Three proposed lower bounds for three attracting masses, 2, 5 and 9

In the 3D continuum (ħ = 1), three particles with masses 2, 5 and 9 have
H = p₁²/4 + p₂²/10 + p₃²/18 − 3/r₁₂ − 5/r₁₃ − 2/r₂₃.
E is the bottom of the spectrum at zero total momentum.
Test these claims.
(a) The local energy of exp(−15r₁₂/7 − 45r₁₃/11 − 45r₂₃/14) is at least its value for a large triangle, where the 1/r terms vanish and no cosine exceeds 1: E ≥ (−45/7 − 225/11 − 45/7 − 1350/77 − 270/49 − 450/77)/4.
(b) The local energy of exp(−30r₁₂/7 − 90r₁₃/11 − 45r₂₃/7) is −2565/77 − (1350/77)·cos θ₁ − (270/49)·cos θ₂ − (450/77)·cos θ₃, with θᵢ the angle at i. A triangle's cosines sum to at most 3/2, at 60°, so E ≥ −2565/77 − (1350/77 + 270/49 + 450/77)/2.
(c) With reduced masses 10/7, 18/11 and 45/14, no pair can lie below its own ground state, so E ≥ −45/7 − 225/11 − 45/7.

Final and intermediate bounds are rounded outwards (lower ones down, upper ones up) unless marked otherwise, with their coefficients rounded in the safe direction. The gap comes from the printed bounds.

1. A trial state. Any state's mean energy bounds E from above. Put r₁₂ = x + y, r₁₃ = x + z, r₂₃ = y + z, with volume r₁₂r₁₃r₂₃ dx dy dz. For the weight exp(−αx − βy − γz), let Π = αβγ. In units of 1/Π³, the overlap (the integral of 1) is 2(α + β + γ)(αβ + αγ + βγ) − 4Π, and the integral of 1/r₁₂ is 2α²β² + (α + β + γ)Π. By parts, ψ = e^(−F) has ⟨p²⟩ = ⟨∇²F⟩/2. Take ψ = exp(−r₁₂/2 − r₁₃ − r₂₃).
ψ² has (α, β, γ) = (3, 3, 4), Π = 36 and overlap 2·10·33 − 4·36 = 516. 1/r₁₂ gives 2·9² + 360 = 522, 1/r₁₃ gives 2·12² + 360 = 648 and 1/r₂₃ gives 2·12² + 360 = 648.
Then p₁² gives (1/2)·522 + 648 = 909, p₂² gives (1/2)·522 + 648 = 909 and p₃² gives 648 + 648 = 1296. The kinetic energy is (1/4)·909 + 0.1·909 + (1/18)·1296 = 390.15 and the net attraction is 3·522 + 5·648 + 2·648 = 6102.
Multiplying the exponents by λ gives ⟨H⟩ ≤ 0.75611λ² − 11.825λ. At λ ≈ 7.820, E ≤ −11.825²/(4·0.75611) ≤ −46.23.

2. A bound that holds. Each of these momenta is conjugate to its pair's separation, and is squared using p₁ + p₂ + p₃ = 0:
k₁₂ = p₁/2 − p₂/2, k₁₂² = p₁²/2 + p₂²/2 − p₃²/4
k₁₃ = 3p₁/4 − p₃/4, k₁₃² = 3p₁²/4 − 3p₂²/16 + p₃²/4
k₂₃ = 2p₂/3 − p₃/3, k₂₃² = −2p₁²/9 + 2p₂²/3 + p₃²/3
The kinetic energy is at least 0.163k₁₂² + 0.253k₁₃² + 0.0989k₂₃², term by term:
p₁²: (1/2)·0.163 + (3/4)·0.253 − (2/9)·0.0989 ≤ 1/4
p₂²: (1/2)·0.163 − (3/16)·0.253 + (2/3)·0.0989 ≤ 0.1
p₃²: −(1/4)·0.163 + (1/4)·0.253 + (1/3)·0.0989 ≤ 1/18
As ak² − g/r ≥ −g²/(4a), E ≥ −(9/0.163 + 25/0.253 + 4/0.0989)/4 ≥ −48.62.

3. The claims.
(a) comes to −15.55 (rounded down), and is false: the trial state lies at least 30.68 below it. Those exponents are half the cusp values, so −3/(2r₁₂) − 5/(2r₁₃) − 1/r₂₃ is left over and the local energy has no lower bound.
(b) comes to about −47.76, which the bounds here don't decide. The argument fails. With unequal weights the equilateral triangle isn't the worst: the cosine terms reach ((1350/77)·(450/77)/(270/49) + (1350/77)·(270/49)/(450/77) + (450/77)·(270/49)/(1350/77))/2 ≈ 18.48, not 14.44.
(c) comes to −33.32 (rounded down), and is false: the trial state lies at least 12.91 below it. At zero total momentum the pairs' kinetic energies add up to the total only with the weights (mᵢ + mⱼ)/16, which are 7/16, 11/16 and 7/8.

Result: −48.62 ≤ E ≤ −46.23. The gap is 5.2% of the trial state's total binding, 46.23.